Quantum free energy of a cubic–quartic well at T = 1/3

With ħ and Boltzmann's constant 1, H = p²/2 + V on the whole line, and V = (1/2)x⁴ + x³ + (3/2)x². Bound F = −T ln Z, where Z = tr e^(−H/T).

Bounds are rounded outwards (lower ones down, upper ones up), and the gaps between them come from the printed numbers, unless stated otherwise.

Take a Gaussian state centred at −2/11 with variances 3/11 in x and 12/13 in p. By Wick, ⟨x⁴⟩ ≈ 0.2783, ⟨x³⟩ ≈ −0.1548 and ⟨x²⟩ ≈ 0.3058, so ⟨H⟩ ≈ 0.4615 + 0.1392 − 0.1548 + 0.4587 ≈ 0.9046. The variances' product is (n + ½)² = 36/143, and that Bose occupation n gives the entropy S = (n + 1)ln(n + 1) − n ln n ≈ 0.0128. Any state has ⟨H⟩ − TS ≥ F (Gibbs–Bogoliubov), so F ≤ 0.9004.

Oscillator states |n⟩ of frequency 19/10 about −1/5 have ⟨H⟩ ≈ 0.20776n² + 1.6946n + 0.90010, whose lowest values are 0.900, 2.802, 5.120, 7.854, 11.003. By Peierls's inequality their Boltzmann factors sum to at most Z, so all those with n ≤ 39 together give F ≤ 0.8990.

From below, V = (5/4)x² + (1/4)x − 1/32 + P with P = (1/2)(x² + x − 1/4)² ≥ 0. Dropping P lowers every level, and leaves a harmonic well with floor −7/160 at −1/10 and ω² = 5/2. The floor plus T ln(2 sinh(ω/2T)), about −0.0438 + 0.7877, gives F ≥ 0.7439.

Golden–Thompson, tr e^(A+B) ≤ tr e^A e^B, puts F above its classical value: Z ≤ √(T/2π) ∫e^(−V/T). The first factor is 0.23033, and interval arithmetic puts the integral at most 0.845896, so F ≥ 0.5452. Keeping ω²(x + 1/6)²/2 with the kinetic energy, for ω = 11/6, Mehler's kernel gives Z ≤ √(ω/(2π sinh(ω/T))) ∫exp((κ(x + 1/6)² − V)/T) with κ = ω²/2 − Tω tanh(ω/2T) ≈ 1.074. The first factor is 0.04884, and with κ unrounded the integral is at most 1.590, so F ≥ 0.8518.

Jensen's inequality for paths about their centroid (Feynman–Hibbs) smears V with variance 1/(12T) = 1/4 into (1/2)x⁴ + x³ + (9/4)x² + (3/4)x + 15/32. The same formula then bounds Z from below, with an integral of at least 0.2247, so F ≤ 0.9871. Binding paths to their centroid with frequency ω = 13/7 (Feynman–Kleinert) cuts the variance to v = (T/ω²)(u coth u − 1) ≈ 0.17464, where u = ω/2T, and adds T ln(sinh u/u) − ω²v/2 ≈ 0.0536. The potential is then about 0.5x⁴ + x³ + 2.024x² + 0.5239x + 0.3613. Unrounded, it gives an integral of at least 0.2948, so F ≤ 0.8966.

Another split, picked for its gap in a larger basis, is V = (5/2)x² + (3/2)x − 9/8 + P with P = (1/2)(x² + x − 3/2)². Now keep P, and let Π project on the harmonic well's lowest states. The levels of ΠHΠ bound F from above. Replacing P by the smaller PΠ(ΠPΠ)⁻¹ΠP (Bazley–Fox) bounds it from below, and changes only finitely many harmonic levels, so the rest sum exactly. Gaps are relative to the estimated mean energy above V's minimum, Δ ≈ 0.899.
states | F ≥ | F ≤ | gap/Δ | time
2 | 0.886 | 0.919 | 3.7% | <0.01 s
4 | 0.8900 | 0.8926 | 0.29% | <0.01 s
6 | 0.890299 | 0.890369 | 0.0078% | <0.01 s
8 | 0.890305 | 0.890324 | 0.0021% | <0.01 s
12 | 0.8903068 | 0.8903070 | 2.2×10⁻⁵% | <0.01 s
With 8 states the first levels lie in [0.8916, 0.8917], [2.7339, 2.7342], [4.8446, 4.8456], [7.18, 7.20], [9.70, 9.76]. With the first split, 12 states would leave an unrounded gap of 0.00033% of Δ.

These are the bounds on F over a range of temperatures, with each simple method's parameters chosen anew.
T | harmonic: F ≥ | classical: F ≥ | Mehler: F ≥ | 12 states | Gaussian: F ≤ | Peierls: F ≤ | Hibbs: F ≤ | Kleinert: F ≤
4/3 | 0.274 | 0.398 | 0.510 | [0.528, 0.529] | 0.559 | 0.553 | 0.533 | 0.530
2/3 | 0.679 | 0.636 | 0.825 | [0.849, 0.850] | 0.864 | 0.862 | 0.868 | 0.853
1/3 | 0.743 | 0.545 | 0.851 | [0.890, 0.891] | 0.901 | 0.899 | 0.988 | 0.897
1/6 | 0.746 | 0.388 | 0.838 | [0.891, 0.892] | 0.902 | 0.901 | 1.352 | 0.900
1/12 | 0.746 | 0.252 | 0.817 | [0.891, 0.892] | 0.902 | 0.901 | 2.757 | 0.900